Ground-state bootstrap of an anharmonic well in a magnetic field

A spinless particle of unit mass and charge moves in ℝ², with ħ = 1, in a uniform field B = 3 across the plane. H = ½(p − A)² + V, with A = ½B(−y, x) and
  V = (x² + y²) − 0.5(x² + y²)² + x²y² + 0.25(x² + y²)³ − x².
Bound the ground energy E₀ on both sides.

Bounds, including those on V and trial energies, are rounded outwards (lower ones down, upper ones up). Widths, growth factors and percentages come from the printed numbers, and keep two significant digits.

Expanded,
  H = 0.5p_x² + 0.5p_y² − 1.5xp_y + 1.5yp_x + 0.25x⁶ + 0.75x⁴y² + 0.75x²y⁴ + 0.25y⁶ − 0.5x⁴ − 0.5y⁴ + 1.125x² + 2.125y².
Means are averaged over the symmetries (x, y) → (−x, −y); y → −y with complex conjugation. The equations of motion are
  i[H, x] = p_x + 1.5y
  i[H, y] = p_y − 1.5x
  i[H, p_x] = 1.5p_y − 1.5x⁵ − 3x³y² − 1.5xy⁴ + 2x³ − 2.25x
  i[H, p_y] = −1.5p_x − 1.5x⁴y − 3x²y³ − 1.5y⁵ + 2y³ − 4.25y
and stationarity gives
  O = xy: ⟨xp_y⟩ + ⟨yp_x⟩ − 1.5⟨x²⟩ + 1.5⟨y²⟩ = 0
  O = xp_x: ⟨p_x²⟩ + 1.5⟨xp_y⟩ + 1.5⟨yp_x⟩ − 1.5⟨x⁶⟩ − 3⟨x⁴y²⟩ − 1.5⟨x²y⁴⟩ + 2⟨x⁴⟩ − 2.25⟨x²⟩ = 0
  O = yp_y: ⟨p_y²⟩ − 1.5⟨xp_y⟩ − 1.5⟨yp_x⟩ − 1.5⟨x⁴y²⟩ − 3⟨x²y⁴⟩ − 1.5⟨y⁶⟩ + 2⟨y⁴⟩ − 4.25⟨y²⟩ = 0
No operator lowers the ground energy, so ⟨O†[H, O]⟩ ≥ 0:
  O = x − iy: −⟨xp_y⟩ + ⟨yp_x⟩ + 1.5⟨x²⟩ + 1.5⟨y²⟩ + 1 ≥ 0
  O = p_x + ip_y: −1.5⟨p_x²⟩ − 1.5⟨p_y²⟩ + 1.5⟨x⁵p_y⟩ − 1.5⟨x⁴yp_x⟩ + 3⟨x³y²p_y⟩ − 3⟨x²y³p_x⟩ + 1.5⟨xy⁴p_y⟩ − 1.5⟨y⁵p_x⟩ − 2⟨x³p_y⟩ + 2⟨y³p_x⟩ + 2.25⟨xp_y⟩ − 4.25⟨yp_x⟩ + 4.5⟨x⁴⟩ + 9⟨x²y²⟩ + 4.5⟨y⁴⟩ − 3⟨x²⟩ − 3⟨y²⟩ + 3.25 ≥ 0
  O = p_x − ip_y: 1.5⟨p_x²⟩ + 1.5⟨p_y²⟩ − 1.5⟨x⁵p_y⟩ + 1.5⟨x⁴yp_x⟩ − 3⟨x³y²p_y⟩ + 3⟨x²y³p_x⟩ − 1.5⟨xy⁴p_y⟩ + 1.5⟨y⁵p_x⟩ + 2⟨x³p_y⟩ − 2⟨y³p_x⟩ − 2.25⟨xp_y⟩ + 4.25⟨yp_x⟩ + 4.5⟨x⁴⟩ + 9⟨x²y²⟩ + 4.5⟨y⁴⟩ − 3⟨x²⟩ − 3⟨y²⟩ + 3.25 ≥ 0
  O = p_x − ix: −⟨p_x²⟩ + 1.5⟨xp_y⟩ − 1.5⟨yp_x⟩ − 1.5⟨x⁶⟩ − 3⟨x⁴y²⟩ − 1.5⟨x²y⁴⟩ + 5.75⟨x⁴⟩ + 4.5⟨x²y²⟩ + 0.75⟨y⁴⟩ − 5.25⟨x²⟩ + 1.625 ≥ 0
  O = p_y − iy: −⟨p_y²⟩ + 1.5⟨xp_y⟩ − 1.5⟨yp_x⟩ − 1.5⟨x⁴y²⟩ − 3⟨x²y⁴⟩ − 1.5⟨y⁶⟩ + 0.75⟨x⁴⟩ + 4.5⟨x²y²⟩ + 5.75⟨y⁴⟩ − 7.25⟨y²⟩ + 2.625 ≥ 0
Products of x and p are Weyl-ordered.

The lowest Landau level and V ≥ −0.297, which a sum of squares proves, give E₀ ≥ 1.203. With mixed moments, H equals 1.652 + v†Gv, where the positive pivots of G's Gaussian elimination show that it is a sum of squares:
  v = (p_y, ip_x, iy³, ix²y, x³, iy, x), G = [0.5, −0.401, −0.026, −0.214, 0, −0.955, −0.75; −0.401, 0.5, 0, 0, 0.077, 0.75, 0.697; −0.026, 0, 0.25, 0.375, −0.0096, −0.25, 0.029; −0.214, 0, 0.375, 0.75, −0.075, 0, 0.23; 0, 0.077, −0.0096, −0.075, 0.25, −0.006, −0.25; −0.955, 0.75, −0.25, 0, −0.006, 2.203, 1.42; −0.75, 0.697, 0.029, 0.23, −0.25, 1.42, 1.57], pivots ≈ 0.50, 0.18, 0.25, 0.013, 0.22, 0.0076, 0.0017
So E₀ ≥ 1.652.

By themselves, squares O†O with O above weight 3 add nothing, since their leading terms can't cancel. They count in the rows that impose both ⟨O†O⟩ ≥ 0 and ⟨O†[H, O]⟩ ≥ 0. The weights are 1 for x and y and 3 for each momentum. The table has the least and greatest ⟨H⟩ that the constraints allow, for all O up to a weight, from exactly checked semidefinite duals. The width between them is relative to E₀ − min V ≈ 2.06.

constraints | free moments | lower | upper | width | seconds
squares only | 17 | 1.682 | none | — | 0.02
both, weight 3 | 17 | 1.682 | 2.13 | 0.22 | 0.06
both, weight 4 | 30 | 1.746 | 1.844 | 0.048 | 0.1
both, weight 5 | 46 | 1.75873 | 1.7618 | 0.0015 | 0.3
both, weight 6 | 63 | 1.759130 | 1.759205 | 3.6×10⁻⁵ | 1
both, weight 7 | 87 | 1.75914486 | 1.75914509 | 1.1×10⁻⁷ | 4

A trial state with 46 oscillator states a mode gives E₀ ≤ 1.75914489. With constraints left out at weight 5, each bound's distance from the opposite end of the best interval, [1.75914486, 1.75914489], grows by the factor in brackets:

restriction | lower | upper
momenta appear in no product | 1.737 (×53) | 2.07 (×120)
no O above weight 3 mixes variables | 1.744 (×37) | 1.822 (×24)
⟨O†[H, O]⟩ ≥ 0 only to weight 4, stationarity kept | 1.75861 (×1.3) | 1.794 (×13)
⟨O†O⟩ only to weight 4 | 1.747 (×29) | 1.834 (×28)

With ⟨H⟩ at most the trial state's energy, the constraints bound other means, beside uncertified values.

mean of | certified at weight 5 | an optimum with squares only
L = xp_y − yp_x | [0.0735, 0.0805] | 0.12
x² + y² | [0.5612, 0.5664] | 0.61
x² − y² | [0.1642, 0.1723] | 0.21
(x² + y²)² | [0.6028, 0.6112] | 0.79

The trial states (x + iy)ᵐ exp(−(x² + y²)/4v) have energies
  m = 0: 0.25/v + 3.25v − 3v² + 12v³ ≤ 1.813 at v = 0.25
  m = 1: 0.5/v − 1.5 + 6.5v − 9v² + 48v³ ≤ 2.277 at v = 0.23
At B = 0, weight 5 and a trial state put the ground energy in [1.0949, 1.0964], so the diamagnetic shift is in [0.66274, 0.66425]. Keeping the zero-field state adds B²⟨x² + y²⟩/8 ≈ 0.808, which is 22% above the shift's upper bound. In other fields, at weight 5:

B | E₀ | ⟨xp_y − yp_x⟩
1.5 | [1.2800, 1.2863] | [0.027, 0.038]
4.5 | [2.3910, 2.3924] | [0.164, 0.185]
6 | [3.0845, 3.0887] | [0.33, 0.45]